Exactly solvable pieces for the spin-1 Heisenberg model on the stacked triangular lattice, J = (1, 1/2)

Spins 1 sit on the infinite stacked triangular lattice (identical layers directly above each other). Its 3D cell has one site (A), and A(1,0,0) is A shifted by (1,0,0) cells. Each cell's four bonds form two symmetry classes:
class 1, J₁ = 1: A–A(1,0,0), A–A(0,1,0), A–A(1,−1,0) (in a layer, making sheets)
class 2, J₂ = 1/2: A–A(0,0,1) (between layers, making chains)
H = Σ J Sᵢ·Sⱼ counts each bond once, with ħ = 1. Bound the ground-state energy per site, e.

Decimal bounds are rounded outwards (lower ones down, upper ones up). Gaps and percentages come from the printed numbers.

Let cₖ be the mean of ⟨S·S⟩ over class k. The classes have 3 and 1 bonds per site, so e = 3c₁ + (1/2)c₂. An operator inequality on a small piece, averaged over its symmetry copies, constrains c₁ and c₂ in any state. Minimizing e under such constraints gives a lower bound. A piece's sites are numbered as listed, and a sum of spins shares its letter with its quantum number.

Single bonds allow −2 ≤ c₁, c₂ ≤ 1, so e ≥ −7, with the optimum c = (−2, −2).

Stars.
(a) On the six-arm star {A, A(1,0,0), A(−1,0,0), A(0,1,0), A(0,−1,0), A(1,−1,0), A(−1,1,0)}, K = S₂+…+S₇ and T = S₁+K give S₁·K = (1/2)T(T+1) − (1/2)K(K+1) − 1, with minimum −7 at (K, T) = (6, 5) (next −6 at (5, 4), then −5 at (4, 3)). Its six bonds of class 1 give 6c₁ ≥ −7, which the last optimum's −12 violates.
(b) On the eight-arm star {A, A(1,0,0), A(−1,0,0), A(0,1,0), A(0,−1,0), A(0,0,1), A(0,0,−1), A(1,−1,0), A(−1,1,0)}, K = S₂+…+S₉ and T = S₁+K give S₁·K = (1/2)T(T+1) − (1/2)K(K+1) − 1, with minimum −9 at (K, T) = (8, 7) (next −8 at (7, 6), then −7 at (6, 5)). Its bonds 1–2, 1–3, 1–4, 1–5, 1–8, 1–9 (class 1) and 1–6, 1–7 (class 2) give 6c₁ + 2c₂ ≥ −9, which the last optimum's −16 violates.
By (a) and (b), e = (1/4)(6c₁) + (1/4)(6c₁ + 2c₂) ≥ −7/4 − 9/4 = −4, now at c = (−7/6, −1).

Simplices.
(c) On the triangle {A, A(1,0,0), A(0,1,0)}, T = S₁+S₂+S₃ gives S₁·S₂ + S₁·S₃ + S₂·S₃ = (1/2)T(T+1) − 3, with minimum −3 at T = 0 (next −2 at 1, then 0 at 2). Its three bonds of class 1 give 3c₁ ≥ −3, which the last optimum's −7/2 violates.
By (b) and (c), e = (1/4)(6c₁ + 2c₂) + (1/2)(3c₁) ≥ −9/4 − 3/2 = −15/4, now at c = (−1, −3/2).

Complete multipartite pieces gain nothing, as c = (−1, −3/2) still satisfies both inequalities kept for these pieces: 4c₁ ≥ −6, from equal weights on the square {A, A(1,0,0), A(0,1,0), A(1,−1,0)} (opposite corners first); and 2c₁ + 2c₂ ≥ −6, from equal weights on the square {A, A(1,0,1), A(1,0,0), A(0,0,1)} (opposite corners first).

Pieces with weighted inner bonds.
(d) On the three-triangle windmill {A, A(1,0,0), A(0,1,0), A(−1,0,0), A(−1,1,0), A(0,−1,0), A(1,−1,0)}, K = S₂+S₃, L = S₄+S₅, M = S₆+S₇, N = K+L+M and T = S₁+N give 2S₁·N + S₆·S₇ + S₄·S₅ + S₂·S₃ = T(T+1) − N(N+1) + (1/2)M(M+1) + (1/2)L(L+1) + (1/2)K(K+1) − 8, with minimum −11 at (K, L, M, N, T) = (1, 1, 1, 3, 2), (1, 1, 2, 4, 3), (1, 2, 2, 5, 4) and (2, 2, 2, 6, 5) (next −10), up to swapping like groups of sites. Its nine bonds of class 1, counted with their weights, give 15c₁ ≥ −11, which the last optimum's −15 violates.
(e) On the 9-site piece {A, A(0,0,1), A(0,0,−1), A(1,0,0), A(0,1,0), A(−1,0,0), A(−1,1,0), A(0,−1,0), A(1,−1,0)}, K = S₄+S₅, L = S₆+S₇, M = S₈+S₉, N = S₂+S₃+K+L+M and T = S₁+N give 2S₁·N + S₈·S₉ + S₆·S₇ + S₄·S₅ = T(T+1) − N(N+1) + (1/2)M(M+1) + (1/2)L(L+1) + (1/2)K(K+1) − 8, with minimum −15 at (K, L, M, N, T) = (1, 1, 1, 5, 4), (1, 1, 2, 6, 5), (1, 2, 2, 7, 6) and (2, 2, 2, 8, 7) (next −14), up to swapping like groups of sites. Its nine class-1 and two class-2 bonds, counted with their weights, give 15c₁ + 4c₂ ≥ −15, which the last optimum's −21 violates.
By (d) and (e), e = (3/40)(15c₁) + (1/8)(15c₁ + 4c₂) ≥ −33/40 − 15/8 = −27/10, now at c = (−11/15, −1).

Trial states give upper bounds.
Point the spins in a plane, and turn them by 120°, 240° and 180° per cell along the three axes. Then c₁ = cos 120° and c₂ = cos 180°, so e ≤ −2.
Put A up, reversing with each step along the second or third axis. Then 2 of 3 and 1 of 1 bonds are antiparallel, so c = (−1/3, −1) and e ≤ −3/2 = −1.5.
On each antiparallel bond, with i up and j down, now apply exp(−2iθ SˣᵢSʸⱼ), and write s = sin θ, u = cos θ. These gates commute, and a partner of spin S shortens a site's mean spin by u^(2S). Summing 2S over a site's partners gives m = 12. With g = uᵐ⁻¹, a gated bond's ⟨S·S⟩ is multiplied by gᵢgⱼ + s(gᵢ + gⱼ), and any other's by u^(2S) for each partner that its ends don't share:
  c₁ = (1/3)u¹⁶ − (2/3)u²² − (4/3)su¹¹
  c₂ = −u²² − 2su¹¹
At s = 0.12, c ≈ (−0.41927, −1.07412) and e ≤ −1.7948.

Each row keeps the pieces above it, except in the last column. Gaps run from the exact fractions above to the −2 of the coplanar state, relative to its magnitude.
pieces added | inequalities kept for these pieces (the strongest for each left side) | e ≥ | gap | e ≥ from these and single bonds
single bonds | 4 | −7.0000 | 250% | −7.0000
stars | 6 | −4.0000 | 100% | −4.0000
simplices | 1 | −3.7500 | 88% | −4.0000
complete multipartite pieces | 2 | −3.7500 | 88% | −5.2500
pieces with weighted inner bonds | 19 | −2.7000 | 35% | −2.7000
The last column also rests on:
  for simplices, e = (1/2)c₂ + (3c₁) ≥ −1 − 3 = −4
  for complete multipartite pieces, e = (5/8)(4c₁) + (1/4)(2c₁ + 2c₂) ≥ −15/4 − 3/2 = −21/4
Of the inequalities kept in all rows together, 21 aren't printed above, as no bound in the table needs them.

So −2.7000 ≤ e ≤ −2.0000. The coplanar state, with c = (−1/2, −1), leaves slack 7/2 in (d) and 7/2 in (e). Multiplied by 3/40 and 1/8, that is 37.5% and 62.5% of the gap of 7/10. With e ≤ −2, single bonds and the lettered inequalities force −0.734 ≤ c₁ ≤ −0.333; c₂ ≤ 0.400.

Varying J₂ alone also uses:
  5c₁ + 4c₂ ≥ −9, from weights 2 (1–2, 1–3, 1–4, 1–5) and 1 (4–5) on the 5-site piece {A, A(0,0,1), A(0,0,−1), A(1,0,0), A(0,1,0)}
The bound is then a broken line:
J₂ | optimal c | e ≥
0 to 4/5 | (−11/15, −1) | −11/5 − J₂
4/5 to 2 | (−3/5, −3/2) | −9/5 − (3/2)J₂